Raising a 2-RDM bound without knowing the answer: 7 electrons in 6 orbitals of HC≡C···F···NH₂ with F 1.74 Å from C2 and 1.69 Å from N

The reacting complex HC≡C···F···NH₂, with F 1.74 Å from C2 and 1.69 Å from N, in a straight line. Its heavy atoms lie in the xy plane. Bond lengths in Å: C2–C3 1.19. We keep 7 electrons in 6 localized ROHF/6-31G* orbitals of the doublet, and freeze the other 24. Filled in the mean field: 1 = σ(F–C2), 2 = pz(F), 3 = πz(C2–C3). Half filled: 4 = sp(C2) − p(N). Empty: 5 = σ*(C2–F–N), 6 = πz*(C2–C3).

H = Σ h_pq E_pq + ½ Σ (pq|rs)(E_pq E_rs − δ_qr E_ps), where E_pq = a_p†a_q + b_p†b_q, and a and b annihilate up and down electrons. Our bounds are for this finite model, defined by these rounded integrals, with h_pq = h_qp, (pq|rs) = (qp|rs) = (rs|pq) and all others zero. Repulsion integrals under 5 were replaced by their mean field. All energies are in millihartree.
h11 = −3505, h22 = −3595, h33 = −2131, h44 = −2027, h55 = −2870, h66 = −1832, h14 = −55, h15 = 496, h23 = −44, h26 = 93, h36 = −311, h45 = −291
(11|11) = 646, (11|22) = 635, (11|33) = 300, (11|44) = 319, (11|55) = 599, (11|66) = 327, (22|22) = 909, (22|33) = 224, (22|44) = 332, (22|55) = 588, (22|66) = 241, (33|33) = 492, (33|44) = 176, (33|55) = 322, (33|66) = 491, (44|44) = 561, (44|55) = 348, (44|66) = 185, (55|55) = 596, (55|66) = 350, (66|66) = 517
(12|12) = 31, (13|13) = 9, (14|14) = 46, (15|15) = 195, (16|16) = 16, (24|24) = 6, (25|25) = 22, (26|26) = 6, (35|35) = 12, (36|36) = 137, (45|45) = 87, (46|46) = 7, (56|56) = 23
(11|14) = 35, (11|15) = −119, (11|23) = 6, (11|26) = −23, (11|36) = 89, (11|45) = 69, (22|14) = −11, (22|15) = −244, (22|26) = −55, (22|36) = 55, (22|45) = 21, (33|14) = 60, (33|15) = 72, (33|26) = 14, (33|45) = 80, (44|14) = −73, (44|15) = −17, (44|26) = −12, (44|36) = 35, (44|45) = −111, (55|14) = 33, (55|15) = −83, (55|23) = 5, (55|26) = −21, (55|36) = 97, (55|45) = 60, (66|14) = 67, (66|15) = 79, (66|26) = 14, (66|45) = 89
(12|25) = −24, (12|56) = 7, (13|16) = 11, (13|34) = 6, (13|35) = 10, (13|46) = 7, (13|56) = 13, (14|15) = 42, (14|26) = 6, (14|36) = 23, (14|45) = 57, (15|26) = 26, (15|36) = 30, (15|45) = 31, (16|34) = 7, (16|35) = 12, (16|46) = 11, (16|56) = 19, (23|36) = 8, (26|45) = 5, (34|35) = 7, (34|56) = 8, (35|46) = 8, (35|56) = 15, (36|45) = 31, (46|56) = 12

We want a good lower bound on the energy E of the lowest doublet, and will compare with a trial state only at the end. The variational 2-RDM (two-electron reduced density matrix) lower bound, or bootstrap, is a semidefinite program. Its unknowns are the one- and two-body moments (expectation values), and it minimizes ⟨H⟩ under conditions that the true state meets. The moments that it finds, the minimizer, need not be those of any state. They can be taken real, and averaged over spin rotations and the changes of orbitals' signs that leave H unchanged. For an open shell, averaging over rotations makes the program smaller but the bound weaker. We start with the sum rules ⟨N⟩ = 7, ⟨E_pq N⟩ = 7⟨E_pq⟩ and ⟨S²⟩ = ¾, and with ⟨O†O⟩ ≥ 0 for every O that removes two electrons (the P condition), adds two (Q) or moves one (G). At each step we try further conditions, going on to larger ones, up to a limit, if none gains much. We shortlist them by their results, and from that list keep the cheapest that gains at least two thirds as much as the best.

For orbital 1, say, α1 = a1†a1, β1 = b1†b1, α1′ = 1 − α1, n1 = E11, m1 = 2 − n1, q1 = n1 − 1, S1 is its spin, and z1, s1 and d1 project on zero, single and double occupation. Numbers are computed in floating point unless they are called proved. Proved bounds are rounded outwards. Unproved energies and gains can be off by 1 in their last digit, as we round them so that they add up. Working uses the printed numbers, an expectation value given without working uses the unrounded moments, and a 0 may be a small number rounded.

Step 1. P, Q and G give −12375.683. We show a few of the moments, rounded, in units of 10⁻⁴.
moment | meaning | minimizer
n5 | electrons in σ*(C2–F–N) | 1191
m1 | holes in σ(F–C2) | 1018
m3 | holes in πz(C2–C3) | 897
m1n5 | holes in σ(F–C2) times electrons in σ*(C2–F–N) | 1913
m3n6 | holes in πz(C2–C3) times electrons in πz*(C2–C3) | 1386
m3n5 | holes in πz(C2–C3) times electrons in σ*(C2–F–N) | 629
S4·S5 | spin correlation of orbital 4 and σ*(C2–F–N) | −239
S1·S4 | spin correlation of σ(F–C2) and orbital 4 | −216
S3·S5 | spin correlation of πz(C2–C3) and σ*(C2–F–N) | 83
E51² | a pair from σ(F–C2) to σ*(C2–F–N) | −3647
E63² | a pair from πz(C2–C3) to πz*(C2–C3) | −3359
E51E62 | electrons from σ(F–C2) to σ*(C2–F–N) and from pz(F) to πz*(C2–C3) | −1600

Erdahl's T2 condition is ⟨O†O + OO†⟩ ≥ 0 for any sum O of products of a creator followed by two annihilators. The three-body terms cancel. The negative eigenvalues of the whole T2 matrix, over spin orbitals, add up to −12005 in those units, with most weight on products of the orbitals 5†45 (8%), 5†15 (7%), 1†14 (5%) and 1†15 (5%).

To find the numbered tests, we scan thousands of simple inequalities at the minimizer, and pick a few that it breaks, favouring short ones with a large estimated gain.

(1) W = S4·S5 − S3·S5 vanishes unless σ*(C2–F–N) has an unpaired electron. If only orbital 4 has one too, W ≥ −¾, and if only 3 has, W ≥ −¼. If both have, W is 0 in the quartet and ±½√3 in the doublets. So, rounding down, W ≥ −⅞ s5.
⟨⅞ s5 + S4·S5 − S3·S5⟩ = ⅞(206) + (−239) − 83 ≈ −142, which is impossible.

(2) An odd number of electrons in σ(F–C2), orbital 4 and σ*(C2–F–N) leaves a net spin. With Y = m1 − q4 − n5 and T = S1 + S4 + S5, Y + 2Tz is odd, so its square is at least 1, and averaging over rotations gives 3Y² + 4T² ≥ 3.
⟨Y²⟩ = ⟨1 + m1 + n5 + 2 z1 − s4 + 2 d5 − 2 m1q4 − 2 m1n5 + 2 q4n5⟩ = 10000 + 1018 + 1191 + 2(408) − 9749 + 2(493) − 2(65) − 2(1913) + 2(−115) = 76
⟨T²⟩ = ⟨¾ s1 + ¾ s4 + ¾ s5 + 2 S1·S4 + 2 S1·S5 + 2 S4·S5⟩ = ¾(201) + ¾(9749) + ¾(206) + 2(−216) + 2(5) + 2(−239) = 6717
⟨3Y² + 4T² − 3⟩ = 3(76) + 4(6717) − 30000 = −2904, which is impossible.

(3) X = m2 + m3 − n6, or 4 less the electrons in pz(F), πz(C2–C3) and πz*(C2–C3), takes integer values, so X² ≥ X.
⟨X⟩ = ⟨m2 + m3 − n6⟩ = 134 + 897 − 712 = 319
⟨X²⟩ = ⟨m2 + m3 + n6 + 2 z2 + 2 z3 + 2 d6 + 2 m2m3 − 2 m2n6 − 2 m3n6⟩ = 134 + 897 + 712 + 2(5) + 2(299) + 2(323) + 2(112) − 2(187) − 2(1386) = 75
⟨½X(X − 1)⟩ = ½(75) − ½(319) = −122, which is impossible.

T2′ extends T2 by letting each of its two squares add its own single annihilators, on any of the same orbitals, to O. Braces limit O to some orbitals. Three sets in braces give the orbitals for each of O's three factors. Doublet or quartet limits O to that spin. We can ask that a few orbitals have a positive reduced density matrix, with only the electron numbers and spins that the other orbitals can complete. Its higher moments are new unknowns, shared with any other condition on those orbitals.
A condition's cost is its number of Lagrange multipliers: one for an equation or inequality, and r(r + 1)/2 for each spin block with r rows, which makes 2034 for P, Q and G. Its least eigenvalue is that of its matrix at the current minimizer, in the moments' units, with a row for each distinct product of operators. Its gain is the rise in the bound when we add it and solve again. A density matrix has a row for each allowed state. Higher moments are chosen to make the least eigenvalue as large as possible, even where kept conditions share them.
To search for good orbitals for a type of condition, we estimate the gains of many choices, solve with up to three of the most promising, and list the best. Other candidates may just take the orbitals of a numbered test. In all we solve with 10 conditions, and list 6.
condition | cost | least eigenvalue | gain
(2) alone | 1 | – | 1.530
(3) for every choice of orbitals | 20 | – | 0.735
quartet T2 on {1,4,5} | 45 | −197 | 2.827
T2′ on {1,5}†{4}{5} | 58 | −109 | 0.550
density matrix of {3,4,5} | 104 | −13 | 1.111
T2 on {1,5}†{1,4}{4,5} | 126 | −176 | 3.431
We keep quartet T2 on {1,4,5}, and the bound rises to −12372.856.

Step 2. From here on we mostly pick moments that have changed a lot, or that a test below depends on.
moment | meaning | last minimizer | minimizer
n6 | electrons in πz*(C2–C3) | 712 | 698
z3 | πz(C2–C3) empty | 299 | 293
S3·S4 | spin correlation of πz(C2–C3) and orbital 4 | 68 | −131
S4·S5 | spin correlation of orbital 4 and σ*(C2–F–N) | −239 | −83
E61E53 | electrons from σ(F–C2) to πz*(C2–C3) and from πz(C2–C3) to σ*(C2–F–N) | −514 | −966

T1 is like T2, but for products of three annihilators. The negative eigenvalues of T1 add up to −2137, led by 136 (14%), 145 (11%), 346 (10%) and 135 (8%). Those of T2 add up to −8852, led by 6†36 (5%), 1†14 (5%), 6†56 (4%) and 4†15 (4%).

(4) This tests a diagonal element of T1 on πz(C2–C3) and πz*(C2–C3), with u = a3b3a6, writing (u,v) for ⟨u†v + vu†⟩.
(u,u) = ⟨α3β3α6 + α3′β3′α6′⟩ = ⟨½ n6 + z3 − ½ m3n6⟩ = ½(698) + 293 − ½(1367) = −41.5, which is impossible.

(5) X = m3 − n6, or 2 less the electrons in πz(C2–C3) and πz*(C2–C3), takes integer values, so X² ≥ X.
⟨X⟩ = ⟨m3 − n6⟩ = 838 − 698 = 140
⟨X²⟩ = ⟨m3 + n6 + 2 z3 + 2 d6 − 2 m3n6⟩ = 838 + 698 + 2(293) + 2(325) − 2(1367) = 38
⟨½X(X − 1)⟩ = ½(38) − ½(140) = −51, which is impossible.

We solve with 14 conditions, and list 7.
condition | cost | least eigenvalue | gain
(5) alone | 1 | – | 0.358
(5) for every choice of orbitals | 15 | – | 0.358
density matrix of {3,6} | 15 | −11 | 0.388
density matrix of {1,4,5} | 104 | −11 | 2.913
quartet T2 on {1,2,4,5,6}†{1,6}{3,6} | 120 | −30 | 0.227
quartet T2 on {1,3,5,6} | 300 | −38 | 0.283
T1 on {1,5}{3,4,5}{1,3,4,6} | 480 | −122 | 2.729
We keep the density matrix of {1,4,5}, and the bound rises to −12369.943.

Step 3.
moment | meaning | last minimizer | minimizer
m3n5 | holes in πz(C2–C3) times electrons in σ*(C2–F–N) | 601 | 422
S1·S4 | spin correlation of σ(F–C2) and orbital 4 | −83 | −170
S3·S4 | spin correlation of πz(C2–C3) and orbital 4 | −131 | −23
S5·S6 | spin correlation of σ*(C2–F–N) and πz*(C2–C3) | −29 | −40
E51E54 | electrons from σ(F–C2) to σ*(C2–F–N) and from orbital 4 to σ*(C2–F–N) | 118 | −132

The negative eigenvalues of T1 add up to −1435, led by 136 (17%), 346 (13%), 356 (10%) and 135 (6%). Those of T2 add up to −6492, led by 6†36 (7%), 5†36 (5%), 6†56 (5%) and 3†36 (5%).

(6) An odd number of electrons in πz(C2–C3), σ*(C2–F–N) and πz*(C2–C3) leaves a net spin. With Y = m3 + n5 − n6 − 1 and T = S3 − S5 − S6, Y + 2Tz is odd, so 3Y² + 4T² ≥ 3.
⟨Y²⟩ = ⟨1 − m3 − n5 + 3 n6 + 2 z3 + 2 d5 + 2 d6 + 2 m3n5 − 2 m3n6 − 2 n5n6⟩ = 10000 − 741 − 1059 + 3(703) + 2(333) + 2(329) + 2(332) + 2(422) − 2(1372) − 2(457) = 9483
⟨T²⟩ = ⟨¾ s3 + ¾ s5 + ¾ s6 − 2 S3·S5 − 2 S3·S6 + 2 S5·S6⟩ = ¾(74) + ¾(400) + ¾(39) − 2(46) − 2(−7) + 2(−40) ≈ 227
⟨3Y² + 4T² − 3⟩ = 3(9483) + 4(227) − 30000 = −643, which is impossible.

We solve with 17 conditions, and list 8.
condition | cost | least eigenvalue | gain
density matrix of {3,5,6} | 104 | −4.2 | 0.494
(6) for every choice of orbitals | 120 | – | 0.131
T2′ on {1,4,5}†{3,6}{3,6} | 259 | −89 | 1.274
quartet T2 on {1,4,5,6}†{1,4,6}{3,4,6} | 300 | −70 | 0.937
quartet T2 on {1,3,5,6} | 300 | −49 | 0.557
T1 on {1,5}{3,4,5}{1,3,4,6} | 480 | −65 | 0.914
T2 on {5,6}†{3,6}{1,2,3,4,5} | 912 | −94 | 1.231
T1 on {5,6}{1,3,6}{1,2,3,4,5} | 925 | −91 | 2.952
The last addition has raised the gain of quartet T2 on {1,3,5,6} from 0.283 to 0.557. We keep T1 on {5,6}{1,3,6}{1,2,3,4,5}, and the bound rises to −12366.991.

Step 4.
moment | meaning | last minimizer | minimizer
S3·S4 | spin correlation of πz(C2–C3) and orbital 4 | −23 | 4
S3·S5 | spin correlation of πz(C2–C3) and σ*(C2–F–N) | 46 | 13
S4·S6 | spin correlation of orbital 4 and πz*(C2–C3) | 53 | 1
E41E51 | electrons from σ(F–C2) to orbital 4 and from σ(F–C2) to σ*(C2–F–N) | −269 | −303
E51E54 | electrons from σ(F–C2) to σ*(C2–F–N) and from orbital 4 to σ*(C2–F–N) | −132 | −182

The negative eigenvalues of T1 add up to −442, led by 446 (21%), 344 (10%), 135 (9%) and 356 (6%). Those of T2 add up to −2688, led by 6†36 (7%), 4†15 (6%), 3†36 (5%) and 3†26 (3%).

Three-positivity is ⟨O†O⟩ ≥ 0 for every O with terms of degree one and three, with the three-body moments as new unknowns.
We solve with 16 conditions, and list 9.
condition | cost | least eigenvalue | gain
T2′ on {1,4,5}†{3,6}{3,6} | 259 | −21 | 0.143
quartet T2 on {1,3,4,5} | 300 | −7.7 | 0.114
T2′ on {1,3,6}†{4,5}{1,3,4} | 1066 | −69 | 0.621
three-positivity on {2,3,6} | 1094 | −2.6 | 0.026
T1 on {4,6}{2,3,5,6}{1,3,4,5,6} | 1171 | −70 | 0.747
quartet T2 on {1,3,4,5,6} | 1275 | −37 | 0.964
density matrices of {1,4,5,6} and {3,4,5,6} | 1692 | −1.6 | 1.816
all of T1 | 2695 | −72 | 1.453
quartet T2 on {1,3,4,5,6}†{1,3,4,5,6}{2,3,4,5,6} | 2850 | −38 | 1.115
The last addition has cut the gain of T2′ on {1,4,5}†{3,6}{3,6} from 1.274 to 0.143. We keep the density matrices of {1,4,5,6} and {3,4,5,6}, and the bound rises to −12365.175.

Step 5.
moment | meaning | last minimizer | minimizer
m1m3 | holes in σ(F–C2) times holes in πz(C2–C3) | 247 | 118
m1n6 | holes in σ(F–C2) times electrons in πz*(C2–C3) | 252 | 125
n5n6 | electrons in σ*(C2–F–N) times electrons in πz*(C2–C3) | 293 | 175
E41E51 | electrons from σ(F–C2) to orbital 4 and from σ(F–C2) to σ*(C2–F–N) | −303 | −349
E51E54 | electrons from σ(F–C2) to σ*(C2–F–N) and from orbital 4 to σ*(C2–F–N) | −182 | −228

The negative eigenvalues of T1 add up to −156, led by 356 (15%), 256 (11%), 145 (9%) and 136 (9%). Those of T2 add up to −956, led by 3†26 (8%), 6†36 (6%), 1†36 (5%) and 1†26 (5%).

We solve with 11 conditions, and list 7.
condition | cost | least eigenvalue | gain
density matrix of {1,2,3,6} | 846 | −0.30 | 0.501
T1 on {3,6}{2,3,5,6}{1,2,4,5,6} | 1008 | −12 | 0.311
all of T1 | 2695 | −20 | 0.558
quartet T2 | 4095 | −17 | 0.454
T2 on {1,2,3,4,5,6}†{1,3,6}{2,3,6} | 4236 | −13 | 0.305
T2 on {1,2,3,4,5,6}†{3,6}{1,2,3,4,5,6} | 8745 | −23 | 0.690
T2′ on {1,3,4,5,6} | 10455 | −44 | 1.162
We keep T2′ on {1,3,4,5,6}, and the bound rises to −12364.013.

We stop here, as the conditions' gains have become small next to their total so far.

How much is still missing? The bound has risen by 11.670, while the sum of T2's negative eigenvalues, in units of 10⁻⁴, has gone from −12005 to −439. But that sum can't see what T2 itself misses, so a small one doesn't mean a small gap. To know, we need an upper bound.
A configuration lists the number of electrons in each orbital. The upper bound comes from a trial state, here the lowest doublet eigenvector, at −12362.648. Its main configurations, with their weights rounded down, are 222100 90.5%, 022120 2.8%, 122110 2.6%, 220102 2.5%, 121111 0.24%, 022210 0.19%. So the gap was 13.035 and is now 1.365, with 90% of it closed.

These five additions cost 13221. Leaving out each addition in turn would lose 0.000, 0.000, 0.063, 0.135 and 1.162. So the density matrix of {1,4,5}, for one, could now be dropped. For comparison, P, Q and G would leave 3.983 with all of T1 at a cost of 2695, or 0.386 with all of T2′ at a cost of 30201.

For the member of the multiplet with Sz = S, which S₊ annihilates, instead of the average over rotations, P, Q and G alone would cost 5772 and leave an energy gap of 4.927.

For the conditions that we kept, the Lagrange multipliers write H as a constant plus terms with nonnegative expectation values (a sum-of-squares certificate, too long to print). Rounding them and the trial state, checking in exact arithmetic and rounding the result outwards proves −12364.014 ≤ E ≤ −12362.647.
Evaluating the certificate in the trial state shows where the remaining gap is, rounded so as to add up: 0.018 in P, 0.209 in Q, 0.478 in G, 0.106 in T1 on {5,6}{1,3,6}{1,2,3,4,5}, 0.158 in the density matrices of {1,4,5,6} and {3,4,5,6} and 0.396 in T2′ on {1,3,4,5,6}. The other conditions have under 0.001 each.